Spectral gap of a quantum graph with nine vertices and 16 wires

The wires are AB, AC, AD, AH, BE, BI, CE, CF, DF, DG, DI, EG, EH, FG, FI, HI of length 1. The Hamiltonian is −d²/dx², with ψ continuous and outgoing slopes that add up to zero at each vertex, so λ₁ = 0. Bound the gap λ₂. Then enclose the next levels.

Bounds are rounded outwards (lower ones down, upper ones up). Percentages and ratios come from the printed bounds.

No single cut disconnects the graph, so rearrangement compares it with a ring of the same length 16: λ₂ ≥ π²/64 ≥ 0.154.

From above, take ψ linear on each wire, with A = −7, B = −10, C = −1, D = 9, E = −6, F = 11, G = 11, H = −10, I = 0.

wire | ℓ | ∫ψ′² | ∫ψ | ∫ψ²
AB | 1 | 9 | −17/2 | 73
AC | 1 | 36 | −4 | 19
AD | 1 | 256 | 1 | 67/3
AH | 1 | 9 | −17/2 | 73
BE | 1 | 16 | −8 | 196/3
BI | 1 | 100 | −5 | 100/3
CE | 1 | 25 | −7/2 | 43/3
CF | 1 | 144 | 5 | 37
DF | 1 | 4 | 10 | 301/3
DG | 1 | 4 | 10 | 301/3
DI | 1 | 81 | 9/2 | 27
EG | 1 | 289 | 5/2 | 91/3
EH | 1 | 16 | −8 | 196/3
FG | 1 | 0 | 11 | 121
FI | 1 | 121 | 11/2 | 121/3
HI | 1 | 100 | −5 | 100/3
all | 16 | 1210 | −1 | 2566/3

With its mean removed, λ₂ ≤ 1210/(2566/3 − (−1)²/16) = 58080/41053 ≤ 1.415.

On all such functions, ∫ψ′² − 1.41∫ψ² has the diagonal (2.12, 1.59, 1.59, 2.12, 2.12, 2.12, 1.59, 1.59, 2.12) and the off-diagonals −1.235 for ℓ = 1. Of its pivots 2.12, 0.871, 0.276, −5.45, 7.31, 2.10, 1.39, 0.038, 1.84, one is negative, so these functions' gap exceeds 1.41. The rest of a general ψ vanishes at the vertices, adds its energy without a cross term, and costs at least π². By Cauchy–Schwarz, 1/λ₂ ≤ 1/1.41 + 1/π², so λ₂ ≥ 1.233. Dividing the wires into equal elements, the same two arguments give:

length | nodes | lower | upper | width/upper | time
1 | 9 | 1.23 | 1.42 | 13% | 2 ms
1/2 | 25 | 1.266 | 1.309 | 3.3% | 2 ms
1/4 | 57 | 1.272 | 1.283 | 0.86% | 3 ms
1/8 | 121 | 1.2737 | 1.2763 | 0.20% | 8 ms

On a wire of length ℓ, a solution of energy k² is fixed by its end values, which allows an exact count. The number of levels below k² is Σ⌊kℓ/π⌋ plus the number of negative Gaussian pivots of the vertex matrix with diagonal Σ cot kℓ and off-diagonals −1/sin kℓ.

Here every kℓ is below π, so only the pivots count.

k | pivots, A to I | count
1.1287 | 1.89, 0.774, 0.233, −5.33, 6.40, 1.86, 1.23, 0.0029, 1.12 | 1
1.1288 | 1.89, 0.773, 0.232, −5.37, 6.39, 1.86, 1.22, 0.00069, −0.655 | 2

The count alone gives 1.27396 ≤ λ₂ ≤ 1.27419, and its lower bound is 8.3 times the first one.

The same count encloses the next levels, here beside Friedlander's lower bound (nπ/32)² and the levels ((n − 1)π/16)² of an interval, which are no bound in general.

n | Friedlander | interval | lower | upper
3 | 0.0867 | 0.154 | 1.694 | 1.695
4 | 0.154 | 0.347 | 2.041 | 2.043
5 | 0.240 | 0.617 | 2.467 | 2.468
6 | 0.346 | 0.964 | 2.467 | 2.468
7 | 0.472 | 1.39 | 3.910 | 3.911
8 | 0.616 | 1.89 | 4.842 | 4.843
9 | 0.780 | 2.47 | 6.695 | 6.696
10 | 0.963 | 3.12 | 9.869 | 9.870
11 | 1.16 | 3.86 | 9.869 | 9.870
12 | 1.38 | 4.66 | 9.869 | 9.870